The ground-state spin of Fe₇ as a sulfide-bridged trigonal prism with one end capped

All 7 sites are Fe³⁺ (s = 5/2). H = Σ J Sᵢ·Sⱼ over 12 bonds (model values, cm⁻¹):
J = 400 on 1–2, 1–3, 1–4, 2–3, 2–4, 3–4, 5–6, 5–7, 6–7
J = 300 on 2–5, 3–6, 4–7
Without diagonalizing, which total spin from 1/2 to 35/2 has the least energy E(S)? M is the total Sᶻ.

Bounds, including those in the coupled state's steps, are rounded outwards (lower ones down, upper ones up) unless marked “about”. Differences and the percentage come from the printed bounds.

Lieb–Mattis fails on the loop 1–2–3–1, with its 3 antiferromagnetic bonds. A best collinear state turns 3, 4, 5 down and frustrates 1–2, 3–4, 6–7, for an energy −28125 + 2×7500 = −13125 and |M| = 5/2.

S(A) sums the spins on the sites A, and a ⊗ b → c gives the sizes of two spins and of their sum. In a coupled state Sᵢ acts as gᵢS(A) (projection theorem), with g = 1 at first. Joining A to B adds the energy K times the product S(A)·S(B), where K = Σ J gᵢgⱼ over the bonds between them:
  Align S(3,7) to 5: g = 1/2.
  S(3,7) with S₄, 5 ⊗ 5/2 → 5/2: product (8.75 − 30 − 8.75)/2 = −15, K = 400×(1/2) + 300×(1/2) = 350, energy −5250; g scales by (30 − 15)/8.75 = 12/7 and −5/7.
  S(3,4,7) with S₆, 5/2 ⊗ 5/2 → 1: product (2 − 8.75 − 8.75)/2 = −7.75, K = 300×(6/7) + 400×(6/7) = 600, energy −4650; g scales by 1/2 and 1/2.
  S(3,4,6,7) with S₅, 1 ⊗ 5/2 → 3/2: product (3.75 − 2 − 8.75)/2 = −3.5, K = 400×(1/2) + 400×(3/7) = 2600/7, energy −1300; g scales by (2 − 3.5)/3.75 = −2/5 and 7/5.
  S₁ with S(3…7), 5/2 ⊗ 3/2 → 4: product (20 − 8.75 − 3.75)/2 = 3.75, K = 400×(−6/35) + 400×(1/7) = −80/7, energy −300/7; g scales by (8.75 + 3.75)/20 = 5/8 and 3/8.
  S(1,3…7) with S₂, 4 ⊗ 5/2 → 3/2: product (3.75 − 20 − 8.75)/2 = −12.5, K = 400×(5/8) + 400×(−9/140) + 400×(3/56) + 300×(21/40) = 5645/14, energy < −5040.17.
So min E ≤ −5250 − 4650 − 1300 − 300/7 − 5040.17 < −16283, with S = 3/2. A matrix-product state certifies E(1/2) ≤ −17147. Any sector with a lower bound above that is out.

Split H − 1300M into solvable pieces, whose minima add up to a lower bound. M′ is a piece's own M:
  300 S₂·S₅ − 300M′ is least at 5/2 ⊗ 5/2 → 0: 300×(−8.75) − 300×0 = −2625; likewise S₃·S₆ and S₄·S₇
  200 S(5,6,7)² − 1000M′ is least at spin 3/2: 200×3.75 − 1000×(3/2) = −750
  200 S(1,2,3,4)² − 1000M′ is least at spin 2: 200×6 − 1000×2 = −800
The pieces' fields total 1000 on 1; 1000 + 300 = 1300 on 2…7. The field missing on single spins costs at most 300×(5/2) = 750. Subtract the squares' s(s+1) terms, 12250. The sum is −3×2625 − 750 − 800 − 750 − 12250 = −22425, so at M = S, E(S) ≥ −22425 + 1300S. That reaches −17147 at S ≈ 4.06, and excludes S ≥ 9/2.

A moment bound minimizes ⟨H⟩ requiring only ⟨O†O⟩ ≥ 0 for spin polynomials O of a given degree (at degree 3, scalars and vectors on connected sites), and that S² acts as S(S+1) in the moments used. Optimality adds two facts about a sector's lowest state: ⟨[H, Sᵢ·Sⱼ×Sₖ]⟩ = 0, and ⟨[O, [H, O]]⟩ ≥ 0 for O = Σ c Sᵢ·Sⱼ. Certified bounds on E(S) (costs are for S = 1/2), with a dash where one wasn't run:
S | multiplets | degree 1 (6 moments, <0.1 s) ≥ | degree 2 (56, <0.1 s) ≥ | + optimality (56, <0.1 s) ≥ | + degree 3 (286, 0.2 s) ≥ | trial ≤
1/2 | 1050 | −19825 | −17573 | −17483 | −17227 | −17147
3/2 | 1974 | −19697 | −17466 | −17374 | −17130 | −17043
5/2 | 2666 | −19251 | −17028 | – | – | –
7/2 | 3060 | −18498 | −16187 | – | – | –
The spins not listed are already excluded.

Degree 1 removes none; degree 2 removes S = 5/2 and 7/2; optimality removes none; degree 3 removes S = 3/2. E(1/2) is enclosed to 80 cm⁻¹ (0.47% of 17147). So the ground state has S = 1/2, and not the collinear 5/2. The lowest level of another spin lies between −17130 + 17147 = 17 and −17043 + 17227 = 184 cm⁻¹ higher. In H − hM, no higher spin crosses before h = 17 cm⁻¹, about 18 T at g = 2 (0.9337 cm⁻¹ per tesla).

Uncertified, symmetrized ⟨Sᵢ·Sⱼ⟩ at S = 1/2 in the last relaxation (trial state in brackets), for one bond of each symmetry class: −2.69 (−2.67) on 1–2, −2.59 (−2.61) on 2–3, −7.01 (−6.91) on 2–5, −3.82 (−3.82) on 5–6.